Ground-state bootstrap of a Kerr oscillator with one- and four-photon driving

A bosonic mode a has, with no cut-off on the number of quanta,
  H = a†²a² − 4a†a + 2(a† + a) + 0.1(a†⁴ + a⁴) + 0.25(a†³a + a†a³).
Bound its lowest eigenvalue E₀ on both sides.

Bounds, including derived ones, are rounded outwards (lower ones down, upper ones up). Widths and growth factors come from the printed numbers, and keep two significant digits.

Means are taken in a ground state, averaged over complex conjugation, so they are real. The equation of motion is
  [a, H] = 0.4a†³ + 0.75a†²a + 2a†a² + 0.25a³ − 4a + 2
For y(m, n) = ⟨a†ᵐaⁿ⟩, stationarity is the recursion
  −0.4n y(m + 3, n − 1) + 0.25(m − 3n) y(m + 2, n) + 2(m − n) y(m + 1, n + 1) + 0.25(3m − n) y(m, n + 2) + 0.4m y(m − 1, n + 3) − 0.6n(n − 1) y(m + 2, n − 2) − 0.75n(n − 1) y(m + 1, n − 1) + (m − n)(m + n − 5) y(m, n) + 0.75m(m − 1) y(m − 1, n + 1) + 0.6m(m − 1) y(m − 2, n + 2) − 2n y(m, n − 1) + 2m y(m − 1, n) − 0.4n(n − 2)(n − 1) y(m + 1, n − 3) − 0.25n(n − 2)(n − 1) y(m, n − 2) + 0.25m(m − 2)(m − 1) y(m − 2, n) + 0.4m(m − 2)(m − 1) y(m − 3, n + 1) − 0.1n(n − 3)(n − 2)(n − 1) y(m, n − 4) + 0.1m(m − 3)(m − 2)(m − 1) y(m − 4, n) = 0
Some of its first cases, as ⟨[O, H]⟩ = 0, are
  O = a: 0.65⟨a³⟩ + 2.75⟨a†a²⟩ − 4⟨a⟩ + 2 = 0
  O = a²: 0.5⟨a⁴⟩ + 4.8⟨a†a³⟩ + 1.5⟨a†²a²⟩ − 4.8⟨a²⟩ + 1.5⟨a†a⟩ + 4⟨a⟩ = 0
  O = a†a²: −0.4⟨a⁵⟩ + 0.55⟨a†a⁴⟩ + 3.25⟨a†²a³⟩ + 1.2⟨a³⟩ − 0.5⟨a†a²⟩ − 2⟨a²⟩ + 4⟨a†a⟩ = 0
  O = a³: 0.75⟨a⁵⟩ + 6⟨a†a⁴⟩ + 3.45⟨a†²a³⟩ − 6⟨a³⟩ + 8.1⟨a†a²⟩ + 6⟨a²⟩ + 3.9⟨a⟩ = 0
No operator lowers the ground energy, so ⟨O†[H, O]⟩ ≥ 0:
  O = a: −0.4⟨a⁴⟩ − ⟨a†a³⟩ − 2⟨a†²a²⟩ + 4⟨a†a⟩ − 2⟨a⟩ ≥ 0
  O = a†: 0.4⟨a⁴⟩ + ⟨a†a³⟩ + 2⟨a†²a²⟩ + 1.5⟨a²⟩ + 2⟨a⟩ − 4 ≥ 0
  O = a†a: −1.6⟨a⁴⟩ − ⟨a†a³⟩ − 2⟨a⟩ ≥ 0
  O = a²: −0.8⟨a†a⁵⟩ − 2⟨a†²a⁴⟩ − 4⟨a†³a³⟩ − 1.2⟨a⁴⟩ − 1.5⟨a†a³⟩ + 6⟨a†²a²⟩ − 4⟨a†a²⟩ ≥ 0
  O = a†²: 0.8⟨a†a⁵⟩ + 2⟨a†²a⁴⟩ + 4⟨a†³a³⟩ + 2.8⟨a⁴⟩ + 11.5⟨a†a³⟩ + 18⟨a†²a²⟩ + 4⟨a†a²⟩ + 12⟨a²⟩ + 8⟨a⟩ − 12 ≥ 0

For a short certificate, H equals −13.2 + v†Gv, where the positive pivots of G's Gaussian elimination show that it is a sum of squares:
  v = (a², a†a, a†², a, a†, 1), G = [0.2469, 0.075, 0.1, 0.249, 0, 0.241; 0.075, 0.679, 0.175, −0.3762, 0.102, −2.8; 0.1, 0.175, 0.0741, 0, 0.0252, −0.532; 0.249, −0.3762, 0, 0.5894, −0.059, 2.25; 0, 0.102, 0.0252, −0.059, 0.0352, −0.4024; 0.241, −2.8, −0.532, 2.25, −0.4024, 13.0166], pivots ≈ 0.25, 0.66, 0.0017, 0.026, 0.0084, 0.095
So E₀ ≥ −13.2.

By themselves, squares O†O with O above degree 2 add nothing, since their leading terms can't cancel. They count in the rows that impose both ⟨O†O⟩ ≥ 0 and ⟨O†[H, O]⟩ ≥ 0. The table has the least and greatest ⟨H⟩ that the constraints allow, for all O up to a degree, from exactly checked semidefinite duals. The width between them is relative to 1.51, the best upper bound's gain over the best coherent state, whose energy is about −10.034.

constraints | free moments | lower | upper | width | seconds
squares only | 8 | −13.00 | none | — | 0.01
both, degree 2 | 9 | −13.00 | −0.60 | 8.2 | 0.02
both, degree 3 | 12 | −11.622 | −5.97 | 3.7 | 0.05
both, degree 4 | 15 | −11.54921 | −11.04 | 0.34 | 0.07
both, degree 5 | 18 | −11.54838016 | −11.54827 | 7.3×10⁻⁵ | 0.1
both, degree 6 | 21 | −11.54837994 | −11.54837993 | 6.6×10⁻⁹ | 0.5

A trial state with 70 oscillator states gives E₀ ≤ −11.54837993. With constraints left out at degree 5, each bound's distance from the opposite end of the best interval, [−11.54837994, −11.54837993], grows by the factor in brackets:

restriction | lower | upper
O above degree 2 only annihilates | −12.15 (×2.6×10⁶) | −2.01 (×87000)
O above degree 2 has at most one creation operator | −11.67 (×5.3×10⁵) | −7.08 (×41000)
⟨O†[H, O]⟩ ≥ 0 only to degree 4, stationarity kept | −11.5483810 (×4.7) | −11.5421 (×57)
⟨O†O⟩ only to degree 4 | −11.548393 (×57) | −11.5437 (×43)

With ⟨H⟩ at most the trial state's energy, the constraints bound other means, beside uncertified values.

mean of | certified at degree 5 | an optimum with squares only
a†a | [3.20752, 3.20754] | 3.84
a†²a² | [8.74984, 8.74987] | 11.95
a† + a | [−2.57915, −2.57914] | −2.47
a†² + a² | [−0.11966, −0.11964] | −1.26

The best coherent state, rounded to a = −1.1 + 1.5i, gives E₀ ≤ −10.029. On the Fock states |1⟩, |2⟩, |3⟩, |4⟩, |6⟩,
  H = [−4, 2√2, 0.25√6, 0, 0; 2√2, −6, 2√3, √3, 0.6√10; 0.25√6, 2√3, −6, 4, 0; 0, √3, 4, −4, √30; 0, 0.6√10, 0, √30, 6],
and the vector (0.21, −0.72, 1, −0.63, 0.28) gives E₀ ≤ −10.87. The ratio ⟨a†²a²⟩/⟨a†a⟩² is in [0.8504, 0.8505], so the number distribution is narrower than Poisson's. The variance of a + a† is in [0.6433, 0.6435], below the vacuum's 1.